Stark shift of dibromo(methyl)silane at 5 kV/cm

Treat dibromo(methyl)silane (SMILES C[SiH](Br)Br) as a rigid rotor with principal axes a, b and c, ignoring nuclear spin. Its calculated dipole (B3LYP/def2-SVPD) is 2.07 D along the b axis and 0.17 D along the c axis. With no angular momentum about the field, a state is a function of the field's direction n = (x, y, z) in the frame (a, b, c). In GHz, with its rounded rotational constants, a coupling of 0.5034 per D·kV/cm and L = −i n×∇ on the unit sphere,

H = 3.37 L_x² + 0.919 L_y² + 0.756 L_z² − 5.21y − 0.43z.

Bound its lowest eigenvalue E, and how well 5 kV/cm orients the dipole. All claims are about this model, not about experiment.

Bounds, including derived ones and any figure marked "at least", are rounded outwards (lower ones down, upper ones up), and the field term's minimum is rounded down. Gaps and percentages come from the printed bounds.

The field term alone gives E ≥ −5.22772. To use the kinetic energy, take Barta's bound E ≥ min Hψ/ψ with ψ = exp(k·n). The linear part of this local energy is (4.126k_y − 5.21)y + (4.289k_z − 0.43)z, when k_x = 0, and the rest is −3.37(n×k)_x² − 0.919(n×k)_y² − 0.756(n×k)_z². Cancelling the linear part, with k ≈ (0, 1.26, 0.1), proves E ≥ −5.41, worse than before. The better choice k = (0, 0.7, 0.057) has

Hψ/ψ ≈ −2.3218y − 0.1855z − 0.3734x² − 0.0109y² + 0.2689yz − 1.6513z².

Add 1.665(x² + y² + z² − 1), which is zero, and complete the squares:

1.292x² + 1.654(y + 0.08129z − 0.7019)² + 0.002769(z + 0.5813)² − 2.4807.

Done in exact fractions, this gives E ≥ −2.481.

From above, k = (0, 1, 0.08) has |⟨n⟩| = coth 2|k| − 1/(2|k|) = 0.538425, with |k| = 1.00319, and energy (0.538425/1.00319)(2.063·1² + 2.1445·0.08² − 5.21·1 − 0.43·0.08). Hence E ≤ −1.700.

For a convergent ladder, keep the spherical harmonics up to J, and within the rest replace the field term by its minimum, about −5.22772. That lowers H and leaves only shell J + 1 coupled; higher shells lie above 0.756(J + 2)(J + 3) − 5.22772. At J = 0 the coupled levels solve E = −5.21²/[3(−1.102 − E)] − 0.43²/[3(−0.939 − E)], the rest of shell 1 lies at −3.553, and the bound is the least of all these.

J | lower | Ritz (upper) | gap/|E| | time
0 | −3.7 | 0 | 213% | 5 ms
1 | −2.00 | −1.59 | 24% | 5 ms
2 | −1.7444 | −1.7343 | 0.58% | 5 ms
3 | −1.74077 | −1.74060 | 0.0098% | 20 ms
4 | −1.7407261 | −1.7407246 | 8.6×10⁻⁵% | 10 ms
5 | −1.7407259 | −1.7407258 | 5.7×10⁻⁶% | 9 ms

So the exponentials miss E by 43% from below and 2.3% from above, and the ladder passes them at J = 1 and J = 2. Second-order perturbation theory, −(5.21²/4.126 + 0.43²/4.289)/3 = −2.207, is too low by at least 0.46. Harmonic libration about the field, with quanta 2.814 and 5.936, gives half their sum less 5.22772, or −0.853, too high by at least 0.88. Taken alone, the dipole along b gives [−1.7313, −1.7312] and the dipole along c gives [−0.014338, −0.014337]; their sum is too low by at least 0.0048.

E is concave in the field, and its slope against the relative field is −√(5.21² + 0.43²)⟨cos⟩, for the angle between dipole and field. At 4.95 and 5.05 kV/cm it is at least −1.71188 and −1.76972, against at most −1.74072 midway. So (−1.71188 + 1.74072)/0.01 ≤ √(5.21² + 0.43²)⟨cos⟩ ≤ (−1.74072 + 1.76972)/0.01, and for dibromo(methyl)silane ⟨cos⟩ lies in [0.5516, 0.5548]. The last Ritz state has ⟨n⟩ = (0, 0.551, 0.044), uncertified, for a dipole along (0, 0.997, 0.082). The next eigenvalue of this H, 1.675 above E without a field, lies in [0.7722871, 0.7722874] by the last row's matrices, which is 2.51301 to 2.51302 above it.

Gaps and ratios use the printed bounds unless stated. Intermediate decimals and uncertified values are each rounded from full precision. The comparisons with E use the table's best bounds, which are tighter than the worked exponentials'.